4 to 21 fermions held together by anharmonic springs in two dimensions

N identical fermions move in the two-dimensional continuum at zero total momentum, with H = Σpᵢ²/2m + Σv(rᵢⱼ) over all pairs and v(r) = r² + 0.1 r⁴. Units are ħ = m = 1. All have the same spin. Bound the bottom E of the spectrum for N = 4, 6, 9 and 21.

Bounds are rounded outwards (lower ones down, upper ones up), with each boson energy in the summary rounded up. Gaps come from the printed numbers.

Pairs. At zero total momentum H is the sum over pairs of ap² + v with a = 2/N (Hall–Post), so an even pair is above that operator's lowest even level, and an odd pair above its lowest odd one. Here every pair is odd.
Stars. H is also half the sum, over each choice of a central particle, of the others moving independently around it in ap² + v with a = 1/(N − 1) (Lévy-Leblond). They must fill its levels by Pauli's rule. Let Fₙ be the sum of the lowest n states; labels such as 1p count the levels within a partial wave. A spin state with n particles then contributes [(N − n)Fₙ + nFₙ₋₁]/2.
Upper bounds come from determinants of oscillator orbitals, the lowest being exp(−r²/2s), filled in the order x, y, xx, xy, …. With Q quanta, their internal kinetic energy is (Q + (N − 1))/2s, and their potential energy is a sum of Talmi integrals Iₖ, the means of v in the densities r²ᵏ exp(−r²/2s). As v is convex in r², any tangent α + λr² lies below it, and that solvable problem bounds E from the same side (envelope theory).

N = 4. At a = 1/2 the even and odd levels are at least 1.502 and 3.080. So E ≥ 6 × 3.080 ≥ 18.48. At a = 1/3 the lowest states are at or above 1.214 (1s) and 2.481 (1p ×2), so E ≥ 2 F₃ = 2 × 6.176 ≥ 12.35. The determinant has Q = 4 and ⟨H⟩ = 3.5/s + (25/4)I₁ − (5/2)I₂ + (9/4)I₃. At s = 0.294, I₀, I₁, … ≈ 0.65715, 1.3834, 2.1789, 3.0435, so ⟨H⟩ ≈ 11.905 + 10.047 and E ≤ 21.96. The tangent at r = 1.21 has α ≈ −0.2144 and λ ≈ 1.293, so E ≥ 6α + 7√(8λ) ≥ 21.22.

N = 6. At a = 1/3 the even and odd levels are at least 1.214 and 2.481. So E ≥ 15 × 2.481 ≥ 37.21. At a = 1/5 the lowest states are at or above 0.931 (1s), 1.895 (1p ×2) and 2.889 (1d ×2), so E ≥ 3 F₅ = 3 × 10.499 ≥ 31.49. The determinant has Q = 8 and ⟨H⟩ = 6.5/s + 15I₁ − 9I₂ + 9I₃. At s = 0.244, I₀, I₁, … ≈ 0.5356, 1.119, 1.750, 2.428, so ⟨H⟩ ≈ 26.64 + 22.89 and E ≤ 49.53. The tangent at r = 1.16 has α ≈ −0.1811 and λ ≈ 1.269, so E ≥ 15α + 13√(12λ) ≥ 48.01.

N = 9. At a = 2/9 the even and odd levels are at least 0.983 and 2.003. So E ≥ 36 × 2.003 ≥ 72.10. At a = 1/8 the lowest states are at or above 0.730 (1s), 1.482 (1p ×2), 2.253 (1d ×2), 2.274 (2s) and 3.044 (1f ×2), so E ≥ 4.5 F₈ = 4.5 × 16.562 ≥ 74.52. The determinant has Q = 17 and ⟨H⟩ = 12.5/s + (285/8)I₁ − 39I₂ + (459/8)I₃ − (147/4)I₄ + (75/4)I₅. At s = 0.199, I₀, I₁, … ≈ 0.429681, 0.891042, 1.38408, 1.90881, 2.46521, 3.05330, so ⟨H⟩ ≈ 62.814 + 53.935 and E ≤ 116.75. The tangent at r = 1.14 has α ≈ −0.1689 and λ ≈ 1.260, so E ≥ 36α + 25√(18λ) ≥ 112.97.

N = 21. At a = 2/21 the even and odd levels are at least 0.635 and 1.286. So E ≥ 210 × 1.286 ≥ 270.0. At a = 1/20 the lowest states are at or above 0.456 (1s), 0.922 (1p ×2), 1.396 (1d ×2), 1.405 (2s), 1.879 (1f ×2), 1.896 (2p ×2), 2.369 (1g ×2), 2.394 (2d ×2), 2.402 (3s), 2.867 (1h ×2), 2.898 (2f ×2) and 2.914 (3p ×2), so E ≥ 10.5 F₂₀ = 10.5 × 40.419 ≥ 424.3. The determinant has Q = 70 and ⟨H⟩ = 45/s + ⟨V⟩. At s = 0.13, ⟨H⟩ ≈ 346.2 + 294.4 and E ≤ 640.6. The tangent at r = 1.11 has α ≈ −0.15181 and λ ≈ 1.2464, so E ≥ 210α + 90√(42λ) ≥ 619.2.

Summary. The first bound puts every pair in the even level. The gap is between the best lower bound and the upper one, relative to the trial state's kinetic energy.
N | no Pauli rule | parity | stars | envelope | upper bound | gap
4 | 9.01 | 18.48 | 12.35 | 21.22 | 21.96 | 6.2% (envelope)
6 | 18.21 | 37.21 | 31.49 | 48.01 | 49.53 | 5.7% (envelope)
9 | 35.38 | 72.10 | 74.52 | 112.97 | 116.75 | 6.0% (envelope)
21 | 133.3 | 270.0 | 424.3 | 619.2 | 640.6 | 6.2% (envelope)
Subtracting the energy of a Gaussian state of as many bosons proves that antisymmetry costs at least 21.22 − 9.02 = 12.20 for N = 4, 48.01 − 18.23 = 29.78 for N = 6, 112.97 − 35.42 = 77.55 for N = 9 and 619.2 − 133.4 = 485.8 for N = 21.